Particular solutions in a notched heptagon

The vertices are A(0, 0), B(3, 0), C(4, 2), D(3, 3), E(1, 2), F(0, 1) and G(2, 1), anticlockwise. Enclose the lowest eigenvalues of the continuum −∇² with hard walls.

Bounds are rounded outwards (lower ones down, upper ones up), and the relative error ε is rounded up.

In polar coordinates about a corner, with θ = 0 on the next side and continuous across the polygon, write [ν] = J_ν(1.97r) sin νθ. If ν is a multiple of 180°/angle, this vanishes on both adjacent sides. The sum u of the terms below solves −∇²u = 1.97²u exactly, and is fitted to be small on the walls. Every fit starts from an accurate finite-element estimate of the level.

corner | angle | terms | r, θ at (2.6, 1.6) | value there
A | 26.57° | −3.55[6.776] | 3.053, 31.6° | 0.307
B | 116.57° | 0.31[1.544] − 0.51[3.088] | 1.649, 40.6° | −0.019
C | 108.43° | 0.28[1.660] + 1.57[3.320] | 1.456, 60.9° | 0.007
D | 108.43° | 2.05[1.660] + 0.51[3.320] | 1.456, 47.5° | 1.057
E | 161.57° | −0.51[1.114] + 1.42[2.228] − 1.89[3.342] | 1.649, 121.0° | −1.149
F | 45° | −1.21[4] | 2.668, 13.0° | −0.381
G | 333.43° | 1.25[0.540] − 0.43[1.080] − 1.05[1.620] + 0.19[2.159] + 1.19[2.699] + 0.02[3.239] | 0.8485, 198.4° | 1.180

side | u at its midpoint, corner by corner | proved bound on its size along the side
AB | −0.268 − 0.526 + 0.662 + 0.182 − 0.078 = −0.028 | 0.030
BC | −0.9342 + 0.1732 − 0.1345 + 0.8945 = −0.0010 | 0.026
CD | 1.054 − 0.160 − 0.651 − 0.028 − 0.201 = 0.014 | 0.026
DE | 0.1379 − 0.1538 + 0.6611 − 0.2517 − 0.3839 = 0.0096 | 0.018
EF | −0.013 + 0.040 − 0.076 − 0.038 + 0.101 = 0.014 | 0.032
FG | 0.007 + 0.228 − 0.212 − 0.124 + 0.099 = −0.002 | 0.039
GA | 0.170 − 0.137 − 0.367 + 0.264 + 0.056 = −0.014 | 0.043

On the disc of radius 0.8 about (2.6, 1.6), the angular mean of u is 1.002 J₀(1.97r), whose square integrates to 1.002²π×0.8²(J₀² + J₁²), with J₀ = 0.469 and J₁ = 0.567 at the rim. So ‖u‖ ≥ 1.04. Then ε = (wall maximum)√area/‖u‖ ≤ 0.043√7/1.04 ≤ 0.11, and Moler–Payne puts a level between 1.97²/(1 ± ε), in [3.49, 4.37]. It is λ₁, since finite elements prove λ₂ ≥ 8.35. Longer sums, with the wavenumber refitted, give:

terms | relative error ε | lower | upper | time
24 | 0.021 | 3.81 | 3.99 | 0.5 s
32 | 0.0034 | 3.886 | 3.914 | 0.7 s
40 | 0.00087 | 3.8965 | 3.9034 | 0.8 s
48 | 0.00046 | 3.8981 | 3.9018 | 0.9 s

With one corner left out and all 40 terms placed at the others, ε is useless without G (ν = 0.540), 0.016 without B (ν = 1.544), 0.012 without E (ν = 1.114), 0.011 without C (ν = 1.660), 0.011 without D (ν = 1.660), 0.0018 without F (ν = 4) and 0.00092 without A (ν = 6.776).

Higher levels are enclosed in the same way, and numbered by finite-element bounds on their neighbours.

level | the one before ≤ | the next ≥ | ε, 48 terms | enclosure
2 | 3.91 | 8.83 | 0.00055 | 8.4704 to 8.4798
3 | 8.48 | 13.5 | 0.00071 | 8.944 to 8.957
4 | 8.96 | 14.2 | 0.0015 | 13.727 to 13.769